The equation of state of the extended Hubbard model on a chain with four-rings and four sites per cell

Spin-½ electrons move on an infinite one-dimensional lattice with sites A, B, C and D in each cell. Each cell's bonds, with the far end's cell offset in brackets, are of three types:
  α: A–D, B–C
  β: C–D
  γ: C–D(1), D–C(1)
Coordination numbers are 1 for A and B, and 4 for C and D.

  H = Σ_bonds [−t T_ij + V n_i n_j] + Σ_sites U d_i,

with T_ij = Σ_σ (c†_iσ c_jσ + h.c.), n_i = n_i↑ + n_i↓ and d_i = n_i↑ n_i↓. Here t = 1, V = 0.5 and U = 3. Let e(n) be the ground-state energy per site at n electrons per site. What do bounds on it prove about the chemical potential, the charge gap at n = 3/2 and phase separation?

Bounds are rounded outwards (lower ones down, upper ones up), and the lines' intercepts down. Percentages come from the printed numbers.

Lower bounds come from Anderson's argument. In a symmetry-averaged state equivalent terms have equal means, so one cell of H − μ Σ n_i has the same mean as any cluster operator h with the same total coefficient for each type of term. That mean is at least the lowest level of h over all particle numbers. The equivalent sites are A ~ B and C ~ D. The coefficients are optimized on the sites A0 C0 D0 C1, and then on C0 D0 A1 B1 C1 D1 C2 D2, there with T_ij and S_i·S_j allowed on further pairs (S_i the spin at i), in 4 s a point. Sites are named by position, so B1 is site B of cell 1. Upper bounds are from matrix-product states of bond dimension up to 56. The gap between the two is given relative to the energy that the upper bound gains over uncorrelated sites, filled at random so as to minimize just the on-site terms.

At n = 3/2, with sites numbered from 1 as listed, the coefficients on four sites, at μ = 5.28, round to
  h = −2 T_13 − T_23 − 2 T_34 + 6 d_1 − 0.02 d_2 + 4.75 d_3 + 1.27 d_4 + n_1 n_3 + 0.5 n_2 n_3 + n_3 n_4 − 10.56 n_1 − 0.45 n_2 − 7.77 n_3 − 2.34 n_4.
With 0, 1, 2, … electrons the lowest levels are about 0.00, −11.72, −20.50, −24.23, −26.535, −26.536, −26.534, −24.35, −20.24. The proved minimum gives e ≥ [−26.5361 + 5.28 × 6]/4 ≥ 1.285. A separate certificate, not shown, has less rounded coefficients, and its own minimum over all particle numbers gives 1.286.

The table's other lower bounds, including all those on 8 sites, come from separate certificates that are not shown. Unless stated otherwise, what follows uses the better lower bound in each row. Each certificate holds at every density, as a line of slope μ below e(n).
n | lower bound, 4 sites | lower bound, 8 sites | upper bound | uncorrelated sites | gap | the better bound's line
1/4 | −0.748 | −0.635 | −0.570 | 0.039 | 11% | −0.388 − 0.988n
1/2 | −1.070 | −0.811 | −0.696 | 0.156 | 13% | −0.647 − 0.329n
3/4 | −0.934 | −0.712 | −0.601 | 0.352 | 12% | −1.548 + 1.114n
1 | −0.512 | −0.279 | −0.220 | 0.625 | 7.0% | −2.886 + 2.607n
5/4 | 0.276 | 0.513 | 0.637 | 1.727 | 11% | −4.071 + 3.667n
3/2 | 1.286 | 1.595 | 1.729 | 2.906 | 11% | −6.577 + 5.448n
7/4 | 3.056 | 3.210 | 3.260 | 4.164 | 5.5% | −9.464 + 7.242n
Exactly, e(0) = 0 and e(2) = 5.5.

Since e is convex, its slopes on either side of n lie between those of any chords to a lower and a higher density. The best chords give:
  n = 1/4: μ ≥ (−0.635 − 0)/0.25 ≥ −2.54 and μ ≤ (−0.696 + 0.635)/0.25 ≤ −0.24
  n = 1/2: μ ≥ (−0.811 + 0.570)/0.25 ≥ −0.97 and μ ≤ (−0.601 + 0.811)/0.25 ≤ 0.84
  n = 3/4: μ ≥ (−0.712 + 0.696)/0.25 ≥ −0.07 and μ ≤ (−0.220 + 0.712)/0.25 ≤ 1.97
  n = 1: μ ≥ (−0.279 + 0.601)/0.25 ≥ 1.28 and μ ≤ (0.637 + 0.279)/0.25 ≤ 3.67
  n = 5/4: μ ≥ (0.513 + 0.220)/0.25 ≥ 2.93 and μ ≤ (1.729 − 0.513)/0.25 ≤ 4.87
  n = 3/2: μ ≥ (1.595 − 0.637)/0.25 ≥ 3.83 and μ ≤ (3.260 − 1.595)/0.25 ≤ 6.66
  n = 7/4: μ ≥ (3.210 − 1.729)/0.25 ≥ 5.92 and μ ≤ (5.5 − 3.210)/0.25 ≤ 9.16
The charge gap at n = 3/2, the jump of the slope, is at most 6.66 − 3.83 = 2.83. Chords cannot show that it is positive.

If two densities coexist, e is linear between them. That rules out these pairs, and any that enclose them:
  0 and 1/2: mixed with weights 1/2 and 1/2, they have energy at least −0.406, but e(1/4) ≤ −0.570;
  1/4 and 3/4: mixed with weights 1/2 and 1/2, they have energy at least −0.674, but e(1/2) ≤ −0.696;
  1/2 and 1: mixed with weights 1/2 and 1/2, they have energy at least −0.545, but e(3/4) ≤ −0.601;
  3/4 and 5/4: mixed with weights 1/2 and 1/2, they have energy at least −0.100, but e(1) ≤ −0.220;
  1 and 3/2: mixed with weights 1/2 and 1/2, they have energy at least 0.658, but e(5/4) ≤ 0.637;
  5/4 and 7/4: mixed with weights 1/2 and 1/2, they have energy at least 1.861, but e(3/2) ≤ 1.729;
  3/2 and 2: mixed with weights 1/2 and 1/2, they have energy at least 3.547, but e(7/4) ≤ 3.260.

At a given μ the density minimizes e − μn. A line a + sn and a trial value Φ of e − μn then require a + (s − μ)n ≤ Φ.
  At μ = 0.5 the state with n = 3/4 reaches −0.976, so n ≥ (−0.976 + 0.647)/(−0.329 − 0.5) ≥ 0.39 and n ≤ (−0.976 + 2.886)/(2.607 − 0.5) ≤ 0.91.
  At μ = 2.5 the state with n = 1 reaches −2.720, so n ≥ (−2.720 + 1.548)/(1.114 − 2.5) ≥ 0.84 and n ≤ (−2.720 + 4.071)/(3.667 − 2.5) ≤ 1.16.
  At μ = 4 the state with n = 5/4 reaches −4.363, so n ≥ (−4.363 + 2.886)/(2.607 − 4) ≥ 1.06 and n ≤ (−4.363 + 6.577)/(5.448 − 4) ≤ 1.53.
  At μ = 5.5 the state with n = 3/2 reaches −6.521, so n ≥ (−6.521 + 4.071)/(3.667 − 5.5) ≥ 1.33 and n ≤ (−6.521 + 9.464)/(7.242 − 5.5) ≤ 1.69.